Bounds on the lowest ²Σ⁺ and ⁴Σ⁺ levels of three electrons on charges 5/2 and 3/2 at R = 0.6 bohr

Three electrons move in the continuum around fixed point charges: X(1) and X(2) are a distance R apart, where R = 0.6. In atomic units Ĥ = h₁ + h₂ + h₃ + 1/r₁₂ + 1/r₁₃ + 1/r₂₃, with h = −∇²/2 − (5/2)/r_X(1) − (3/2)/r_X(2). Energies omit the Coulomb energy among the centres, (15/4)/0.6 = 6.25. The point group is C∞v, of whose rotations about the z axis only multiples of 45° are used to sort the states. In each of the sectors ²Σ⁺ (totally symmetric) and ⁴Σ⁺, the levels are E₀ ≤ E₁ ≤ …, with each multiplet counted once. Enclose E₀.

Bounds are rounded outwards (lower ones and ρ down, upper ones up). Percentage gaps come from the printed numbers.

The simplest bound unites the centres. With the hydrogen-like g_A = −∇²/2 − 4/r_A, h = (5/8)g_X(1) + (3/8)g_X(2), so dropping the repulsion and filling each g's shells gives at least −18 for doublets (1s² 2s) and −12 for quartets (1s 2s 2p). The states of h below −0.41 are counted by the eigenvalues above 1 of its Birman–Schwinger kernel. Expanding that in 1300 Sturmians, with a bound on the rest, shows that eigenvalue number 31 is at most 0.909, so there are only 30: 10×σ + 6×π + 3×δ + φ. Gaussian orbitals |i⟩ approximate those, and 5×σ + 3×π + δ more allow for correlation. Bounds on their residuals prove h ≥ Σ eᵢ|i⟩⟨i| − 0.41(1 − P), where P projects on all 43. These are the main ones used below, with their radius about the centre of charge, their mean inverse distance from each kind of centre (which shows where they sit) and their e:

orbital | √⟨r²⟩ | ⟨1/r_X(1)⟩ | ⟨1/r_X(2)⟩ | e
1σ | 0.601 | 2.62 | 1.92 | −5.628
2σ | 1.19 | 1.22 | 1.37 | −2.316
1π | 1.47 | 0.90 | 0.86 | −1.871
3σ | 1.94 | 0.79 | 0.69 | −1.660
4σ | 3.1 | 0.49 | 0.53 | −0.969
5σ | 2.7 | 0.46 | 0.46 | −0.906
1δ | 2.9 | 0.43 | 0.43 | −0.875
6σ | 4.1 | 0.38 | 0.35 | −0.784
1φ | 4.8 | 0.25 | 0.25 | −0.498

Without repulsion a configuration has its bare energy, the sum of its e. Bazley's projection restores part of the repulsion: by Cauchy–Schwarz, 1/r₁₂ is at least the operator that is (Q r₁₂ Q)⁻¹ on a set Q of orbital pairs and 0 elsewhere. One use of it is to split Ĥ into pairs, as half the sum of hᵢ + hⱼ + 2/rᵢⱼ. Each term is then above −6.380 (³Σ⁺) as a triplet and −8.309 (¹Σ⁺) as a singlet. That gives (3/4)(−6.380 − 8.309) ≥ −11.017 for doublets, which have on average 3/2 pairs of each kind, and (3/2)(−6.380) ≥ −9.570 for quartets, whose three pairs are all triplets. With the three projected repulsions kept together, a state with an electron outside P is only known to lie above the other two electrons' bound plus that electron's −0.41. That is a ceiling on the bounds, at −9.703 − 0.41 = −10.113 for doublets and −7.107 − 0.41 = −7.517 for quartets. With all pairs in Q, the sectors with the lowest bounds are:

sector | lowest configuration | bare | configurations | E₀ ≥
²Σ⁺ | (1σ)² 2σ | −5.628 − 5.628 − 2.316 = −13.572 | 2990 | −10.393
²Π | (1σ)² 1π | −5.628 − 5.628 − 1.871 = −13.127 | 4382 | −10.237
²Δ | (1σ)² 1δ | −5.628 − 5.628 − 0.875 = −12.131 | 3284 | ceiling
²Φ | (1σ)² 1φ | −5.628 − 5.628 − 0.498 = −11.754 | 2238 | ceiling
⁴Σ⁺ | 1σ 2σ 3σ | −5.628 − 2.316 − 1.660 = −9.604 | 1265 | −7.774
⁴Π | 1σ 2σ 1π | −5.628 − 2.316 − 1.871 = −9.815 | 2070 | −7.744
⁴Σ⁻ | 1σ (1π)² | −5.628 − 1.871 − 1.871 = −9.370 | 1020 | ceiling
⁴Δ | 1σ 2σ 1δ | −5.628 − 2.316 − 0.875 = −8.819 | 1523 | ceiling
⁴Φ | 1σ 2σ 1φ | −5.628 − 2.316 − 0.498 = −8.442 | 1030 | ceiling

The next bare energies in ²Σ⁺ are (1σ)² 3σ at −12.916, (1σ)² 4σ at −12.225 and (1σ)² 5σ at −12.162. The next bare energies in ⁴Σ⁺ are 1σ 2σ 4σ at −8.913, 1σ 2σ 5σ at −8.850 and 1σ 2σ 6σ at −8.728. With Q limited to pairs of the lowest orbitals (24 s in all), the ceiling and the first two levels' bounds are:

orbitals | ²Σ⁺ ceiling | E₀ ≥ | E₁ ≥ | ⁴Σ⁺ ceiling | E₀ ≥ | E₁ ≥
2 | −10.341 | −11.592 | −10.901 | −7.910 | −8.853 | −8.397
4 | −10.334 | −11.585 | −10.894 | −7.699 | −8.853 | −8.259
5 | −10.304 | −10.864 | −10.801 | −7.592 | −8.152 | −8.089
7 | −10.300 | −10.675 | −10.637 | −7.577 | −7.952 | −7.855
13 | −10.297 | −10.672 | −10.631 | −7.576 | −7.951 | −7.851
17 | −10.288 | −10.619 | −10.474 | −7.570 | −7.850 | −7.616
30 | −10.283 | −10.614 | −10.468 | −7.569 | −7.847 | ceiling
36 | −10.245 | −10.563 | −10.420 | −7.550 | −7.820 | ceiling
43 | −10.113 | −10.393 | −10.272 | −7.517 | −7.774 | ceiling

For a normalized ψ of K symmetrized correlated Gaussians, λ = ⟨Ĥ⟩ is an upper bound and r = (Ĥ − λ)ψ is the residual. If λ < ρ ≤ E₁, then (Ĥ − E₀)(Ĥ − ρ) ≥ 0, which gives Temple's E₀ ≥ λ − ‖r‖²/(ρ − λ). Even with half its kinetic energy, h is certified to stay above −9. So with T the electrons' kinetic energy and any s > 0, Ĥ + c ≥ (T + s)/2 for c = 27 + s/2. Dividing the product by Ĥ + c discounts the residual's short wavelengths, and gives the weighted bound E₀ ≥ λ − μ(ρ + c)/(ρ − λ) for a certified μ ≥ 2⟨r|(T + s)⁻¹|r⟩. Both norms are rounded up far enough to cover the rounding of λ.

²Σ⁺ has ρ = −10.272, s = 5 and c = 29.5:

K | λ | ‖r‖² | μ | Temple's bound | weighted bound | seconds
4 | −10.124 | 15.9 | 0.147 | no bound | no bound | 0.09
8 | −10.166 | 11.9 | 0.0621 | no bound | no bound | 0.2
16 | −10.235 | 11.5 | 0.0857 | no bound | no bound | 0.5
32 | −10.274 | 8.66 | 0.0394 | −4340.3 | −389.066 | 1.9
64 | −10.290 | 5.18 | 0.0113 | −298.1 | −22.361 | 6.2
128 | −10.294 | 2.45 | 0.00259 | −121.7 | −12.558 | 21
256 | −10.295 | 1.20 | 0.000530 | −62.5 | −10.739 | 75

In the last row ρ − λ = 0.023, so the weighted bound subtracts 0.000530·19.228/0.023 ≤ 0.444.

⁴Σ⁺ has ρ = −7.517, s = 10 and c = 32:

K | λ | ‖r‖² | μ | Temple's bound | weighted bound | seconds
4 | −7.533 | 15.7 | 0.313 | −988.8 | −486.482 | 0.1
8 | −7.674 | 12.3 | 0.131 | −86.1 | −28.103 | 0.3
16 | −7.734 | 7.17 | 0.0379 | −40.8 | −12.011 | 0.6
32 | −7.751 | 4.78 | 0.0107 | −28.2 | −8.871 | 1.8
64 | −7.756 | 2.33 | 0.00271 | −17.51 | −8.034 | 5.0
128 | −7.7580 | 1.13 | 0.000548 | −12.45 | −7.8137 | 18
256 | −7.7582 | 0.753 | 0.000136 | −10.89 | −7.7721 | 68

In the last row ρ − λ = 0.2412, so the weighted bound subtracts 0.000136·24.483/0.2412 ≤ 0.0139.

Here are the lower bounds together. In brackets is each one's gap to the best upper bound, relative to the ionization energy (the ion's ground energy, from a separate trial function, less this level's upper bound: −9.625 + 10.295 = 0.670 for ²Σ⁺) and the mean electron repulsion (1.632 for ⁴Σ⁺).

method | ²Σ⁺ | ⁴Σ⁺
united centres | −18 (1150%) | −12 (260%)
bare | −13.572 (489%) | −9.604 (113%)
pairs | −11.017 (108%) | −9.570 (111%)
Bazley, 43 orbitals | −10.393 (15%) | −7.774 (0.97%)
Temple | −62.5 (7792%) | −10.89 (192%)
weighted | −10.739 (66%) | −7.7721 (0.85%)
E₀ ∈ | [−10.393, −10.295] | [−7.7721, −7.7582]

⁴Σ⁺ − ²Σ⁺ is in [2.5229, 2.6348], and the first row whose bound on ⁴Σ⁺ proves that order is "bare". Adding 6.25 for the centres puts ²Σ⁺ above −4.143, at least 1.767 above separated centres with two 1s electrons on a charge 5/2 and one 1s electron on a charge 3/2 (at most −(5/2 − 5/16)² − 9/8 ≤ −5.910, by a screened 1s² trial function). The lowest doublet is ²Σ⁺, as the same methods give ²Π ≥ −10.237 and at least −10.113 in every other sector. The lowest quartet is ⁴Σ⁺, as the same methods give ⁴Π ≥ −7.744 and at least −7.517 in every other sector. The last trial functions have these means, which are not bounds (Σ runs over the electrons or their pairs, and equivalent centres are averaged):

state | kinetic energy | r₁₂ | Σ1/rᵢⱼ | Σ1/r_X(1) | Σ1/r_X(2)
²Σ⁺ | 7.493 | 1.63 | 2.773 | 5.550 | 4.457
⁴Σ⁺ | 6.253 | 2.36 | 1.632 | 4.148 | 3.516